Temple and Lehmann bounds for a sum of two powers in the s wave

In the continuum in three dimensions, H = −∇² + V(r) (ħ = 1, mass ½), with V(r) = r⁴ + √r. Bound the lowest level E with ℓ = 0, using N-term polynomials in r times r e^(−2r) or in r² times r e^(−0.9r²) as reduced radial functions. Errors are relative to the kinetic energy.

Bounds are rounded outwards (lower ones down, upper ones up), and Temple's parameter ρ is rounded down. Errors and the gap come from the printed numbers.

Temple's bound, E ≥ ⟨H⟩ − σ²/(ρ − ⟨H⟩) with σ² = ⟨H²⟩ − ⟨H⟩², follows from (H − E)(H − ρ) ≥ 0. It needs a ρ above ⟨H⟩ and no higher than the rest of this sector's spectrum. Interval arithmetic shows V ≥ −2.447 + 3.8025r². That harmonic potential, a constant plus b²r² with b = 1.95, adds b(4n + 3) to that constant for n nodes. It therefore has its second level at −2.447 + 1.95·7 ≈ 11.203, so take ρ = 11.2. For reference, node counting gives 4.71485331 < E < 4.71485332, with a kinetic energy near 2.61. The tables give the N-term Ritz upper bound, that state's variance and Temple bound, and Lehmann's lower bound. Brackets give errors from the middle of the node count's interval.

For u = r e^(−2r), Hu/u = 4/r − 4 + √r + r⁴. ⟨1/r⟩ = 2, ⟨√r⟩ = 15√π/32 ≈ 0.830838 and ⟨r⁴⟩ = 45/32 = 1.40625, so ⟨H⟩ ≈ 6.23709. The square is 16/r² − 32/r + 8/√r + 16 − 8√r + r + 8r³ − 8r⁴ + 2r^(9/2) + r⁸, so ⟨H²⟩ ≈ 128.000 − 64.000 + 10.635 + 16.000 − 6.647 + 0.750 + 7.500 − 11.250 + 3.655 + 27.686 ≈ 112.33 and σ² ≈ 73.43. Temple subtracts 73.43/4.963 ≈ 14.80.
With u normalized and ru added, the matrices of 1, H and H² are S ≈ [[1, 0.75], [0.75, 0.75]], H ≈ [[6.23709, 4.18792], [4.18792, 6.73973]] and G ≈ [[112.328, 60.546], [60.546, 252.046]]. From the unrounded entries, Ritz's equation is λ² − 27.3902λ + 130.654 ≈ 0. Lehmann's bound, the best Temple bound in the span, is the root below ρ of det(G − ρH − λ(H − ρS)), here λ² − 87.5468λ − 769.638 ≈ 0.
N | Ritz | its σ² | its Temple bound | Lehmann
1 | 6.24 (58%) | 73.4 | −8.6 (510%) | −8.6 (510%)
2 | 6.152 (55%) | 72.4 | −8.2 (495%) | −8.1 (491%)
3 | 5.07 (14%) | 49.28 | −2.97 (294%) | 2.05 (102%)
4 | 4.90 (7.1%) | 19.35 | 1.82 (111%) | 3.92 (30%)
6 | 4.775 (2.3%) | 35.87 | −0.81 (212%) | 4.19 (20%)
8 | 4.741 (1.0%) | 9.39 | 3.28 (55%) | 4.58 (5.2%)
At N = 8 (60 ms), the Ritz state's innermost 1% of probability carries 30% of σ², and its outermost 1% carries 65%.

For u = r e^(−0.9r²), Hu/u = 5.4 + √r − 3.24r² + r⁴. ⟨√r⟩ ≈ 0.895328, ⟨r²⟩ = 5/6 ≈ 0.833333 and ⟨r⁴⟩ = 125/108 ≈ 1.15741, so ⟨H⟩ ≈ 4.75274. The square is 29.16 + 10.8√r + r − 34.992r² − 6.48r^(5/2) + 21.2976r⁴ + 2r^(9/2) − 6.48r⁶ + r⁸, so ⟨H²⟩ ≈ 29.16000 + 9.66954 + 0.84104 − 29.16000 − 5.64056 + 24.65000 + 2.65973 − 14.58333 + 5.62629 ≈ 23.2227 and σ² ≈ 0.6342. Temple subtracts 0.6342/6.447 ≈ 0.09837.
Adding r²u gives S ≈ [[1, 0.833333], [0.833333, 1.15741]], H ≈ [[4.75274, 3.87097], [3.87097, 9.24782]] and G ≈ [[23.2227, 19.0773], [19.0773, 100.812]]. From the unrounded entries, Ritz's equation is λ² − 17.9216λ + 62.5709 ≈ 0. Lehmann's is λ² − 23.0976λ + 86.0650 ≈ 0.
N | Ritz | its σ² | its Temple bound | Lehmann
1 | 4.753 (1.5%) | 0.634 | 4.654 (2.3%) | 4.654 (2.3%)
2 | 4.751 (1.4%) | 0.681 | 4.645 (2.7%) | 4.670 (1.7%)
3 | 4.7167 (0.071%) | 0.0837 | 4.703 (0.45%) | 4.7061 (0.34%)
4 | 4.71526 (0.016%) | 0.0147 | 4.7129 (0.075%) | 4.7132 (0.063%)
6 | 4.714873 (0.00075%) | 0.00186 | 4.71458 (0.010%) | 4.71464 (0.0082%)
8 | 4.7148549 (0.000061%) | 0.000152 | 4.714831 (0.00085%) | 4.714831 (0.00085%)
At N = 8 (90 ms), the Ritz state's innermost 1% of probability carries 59% of σ², and its outermost 1% carries 2%. The node count's ρ = 12.65 would take Lehmann's bound to 4.714835 (0.00070%).

With ρ = 11.2, the tables give at best 4.714831 ≤ E ≤ 4.7148549, a gap of 0.00092%.